An exciton moving across a magnetic field

An electron and a hole with mass ratio m_h/m_e = 1.5 have pseudomomentum K = 1 across a field B = 1, which puts their guiding centres K/B = 1 apart. In units with reduced mass and Coulomb coupling 1, their relative motion has H = ½(p + A)² + 0.12(x − 1)² + 0.12y² − 1/r, with A = (−0.1y, 0.1x, 0). Enclose E, the second level with even parity under z → −z, in the 3D continuum.

Bounds, including intermediate ones, are rounded outwards (lower ones down, upper ones up). Gaps and percentages come from the printed numbers.

Expanded, H = H₀ − 1/r with H₀ = ½p² + 0.125ρ² − 0.24x + 0.1L_z + 0.12, where ρ² = x² + y². Its normal modes have Ω⁴ − 0.52Ω² + 0.0576 = 0, or Ω = 0.4 and 0.6, and motion along z is free. So its spectrum in the sector starts at E₀ = 0.5.

Giving 0.275p² to the attraction puts its level n = 2 at −0.125/0.55. Then H₀ − 0.275p² has Ω⁴ − 0.245Ω² + 0.010506 = 0, or Ω = 0.2354 and 0.4354; and a classical minimum of −0.006439, so it's at least 0.3289. Together, E ≥ 0.1016.

To prove E ≥ ε, show that H − ε has at most one negative eigenvalue. For a share t of the kinetic energy, write H − ε = [t(p² + λ²)/2 − 1/r] + W. The bracket is diagonal in the Sturmians, which are Coulomb functions with the common exponent λ and ⟨1/r⟩ = 1. Its entries are tλn − 1, with n = radial nodes + ℓ + 1, so only the first few are negative. If W ≥ 0, then W ≥ WP(PWP)⁻¹PW for any projector P (Aronszajn), and with P on a few Sturmians that leaves a finite matrix.

Now P takes all Sturmians with n ≤ N. The upper bound is Rayleigh–Ritz's in the same shells, with its own λ, and both are checked in interval arithmetic.
N | functions | λ | t | lower | upper | gap/binding | seconds, given λ
2 | 4 | 1.3 | 0.3 | 0.16 | 0.62 | 2.8 | 0.04
3 | 10 | 1.3 | 0.24 | 0.23 | 0.48 | 1.5 | 0.04
5 | 35 | 1.5 | 0.14 | 0.305 | 0.391 | 0.52 | 0.06
7 | 84 | 1.2 | 0.18 | 0.321 | 0.357 | 0.22 | 0.1
10 | 220 | 1.5 | 0.123 | 0.3286 | 0.3390 | 0.063 | 0.8
14 | 560 | 2 | 0.074 | 0.3325 | 0.3350 | 0.015 | 2
The binding energy obeys 0.1650 ≤ E₀ − E ≤ 0.1675, and relative gaps use its lower end. The earlier lower bound falls short of the best upper one by 141% (shared kinetic energy).

Keeping only the lowest angular momenta, at N = 10 and the same λ, with t searched afresh:
max ℓ | its weight in ψ at N = 14 (uncertified) | lower | upper
0 | 0.2851 | 0.02 | 0.90
1 | 0.1361 | 0.16 | 0.52
2 | 0.3138 | 0.249 | 0.45
3 | 0.0910 | 0.291 | 0.399
4 | 0.0927 | 0.316 | 0.380

The best Ritz function's moments (uncertified) are ⟨1/r⟩ ≈ 0.362, ⟨x²⟩ ≈ 2.16, ⟨y²⟩ ≈ 0.985, ⟨z²⟩ ≈ 17.9, ⟨x⟩ ≈ 1.02 and ⟨L_z⟩ ≈ −0.212.

Other levels, bounded the same way:
sector | level | lower | upper | level − E ≥ | ≤
odd in z | 1 | 0.26193 | 0.26257 | −0.07307 | −0.06993
even in z | 1 | −0.24754 | −0.24750 | −0.58254 | −0.58000

Varying m_h/m_e, which leaves E₀ the same:
m_h/m_e | binding at least | at most
1.25 | 0.1604 | 0.1662
1.5 | 0.1650 | 0.1675
2 | 0.1775 | 0.1808
5 | 0.28806 | 0.28828